Stretching zero-point energy of HOF

Consider the 2 bonds of HOF, leaving out all other motion: 1 is O–F (1.429 Å, a = 1.9 Å⁻¹); 2 is O–H (0.970 Å, a = 2.32 Å⁻¹). With Δrᵢ a bond's extension and aᵢ its Morse parameter, let xᵢ = aᵢΔrᵢ ∈ ℝ, pᵢ = −i∂/∂xᵢ and yᵢ = 1 − exp(−xᵢ). Wilson's kinetic matrix and B3LYP/def2-TZVPP force constants, rounded and without couplings under 0.4%, give symmetric matrices g and f. In cm⁻¹, H = p·gp + y·fy, with

p·gp = 7.01p₁² + 95.7p₂² − 1.4p₁p₂,
y·fy = 37000y₁² + 36600y₂² − 1200y₁y₂.

Bound its lowest eigenvalue E. All claims are about this model, not about experiment.

Bounds, including any figure marked "at least" or "at most", are rounded outwards (lower ones down, upper ones up); within lower bounds, ε and d·η/2 are rounded up, and the bonds' energies down, while the full N is shrunk slightly. The percentages below come from the printed numbers.

Uncoupled, each bond would be a Morse oscillator with energy √(gᵢᵢfᵢᵢ) − gᵢᵢ/4, in all 507.5313 + 1847.6038 = 2355.1351. Since |2gᵢⱼpᵢpⱼ| ≤ ε(gᵢᵢpᵢ² + gⱼⱼpⱼ²) for ε = |gᵢⱼ|/√(gᵢᵢgⱼⱼ), and likewise for f, paying for the cross terms leaves the shares (0.972, 0.972) of the gᵢᵢ and (0.983, 0.983) of the fᵢᵢ. So E ≥ 496.11 + 1806.13 = 2302.24, and with one quantum in bond 1 the next level is at least 3284.25.

Completing a square with any vector field F(x) gives p·gp ≥ div F − F·g⁻¹F. Take F = N(y − η) for a matrix N with diagonal d, so that div F = Σdᵢ(1 − yᵢ), and put η = f⁻¹d/2. What remains is a quadratic form, and

E ≥ tr N − d·η/2 whenever f − Nᵀg⁻¹N ⪰ 0.

For N = diag(488.1, 1850.3) that matrix has the pivots 2990, 2.91, and E ≥ 2338.4 − 25.21. The choice N = √(gf) makes the matrix vanish. Its trace is half the sum of the harmonic frequencies 1017.9, 3743.7, which before their rounding is at least 2380.789577. It has d = (509.27, 1871.52) and η = (0.00730, 0.0257), whose unrounded values give d·η/2 ≤ 25.895278. A rounded version that passes the test exactly is N = [509.26, −12.53; −35, 1871.52], which gives 2354.8848.

From above, take the product of exp(−bᵢ(1 − mᵢ)xᵢ + bᵢyᵢ), with b = (72.65, 19.56) and means ⟨y⟩ = m = (0.0073, 0.0257). Its energy is 1164.6716 (kinetic) + 1164.3250 (variances) + 25.9205 (m·fm). Ritz's method multiplies it by polynomials in y. Each distance below is to the best opposite bound, 2354.894379 or 2354.894381, relative to the anharmonic correction 25.895278.

method | bound | distance | time
N diagonal | ≥ 2313.19 | 161% | 20 ms
N full (4 entries) | ≥ 2354.894299 | 0.00032% | 2 ms
degree 0 (1 function) | ≤ 2354.918 | 0.091% | 10 ms
degree 2 (6 functions) | ≤ 2354.89479 | 0.0016% | 10 ms
degree 4 (15 functions) | ≤ 2354.894382 | 1.2×10⁻⁵% | 10 ms
degree 6 (28 functions) | ≤ 2354.894381 | 7.7×10⁻⁶% | 10 ms

Temple's inequality, with the variance 0.0002081 at degree 6 and the next level's bound 3284.25, gives E ≥ 2354.894379. That beats the full N. So 2354.894379 ≤ E ≤ 2354.894381 for HOF, and the uncoupled value is too high by at least 0.24.

Relative to the diagonal, bonds 1 and 2 are coupled by −0.027 in g and −0.016 in f, and their y's have correlation −0.004 in the Ritz state. Ignoring it costs at most 42 from below (N diagonal) and at most 0.024 from above (a product).

For other masses, recalculate the full N, and the Ritz value at degree 6 with b and m adapted to the new g. A deuteron on bond 2 makes g₂₂ = 50.72 and 1857.0942 ≤ E ≤ 1857.0945.

Gaps and ratios use the printed bounds unless stated. Intermediate decimals and uncertified values are each rounded from full precision. The final lower bound is from Temple's inequality. The rounded N that is printed proves less.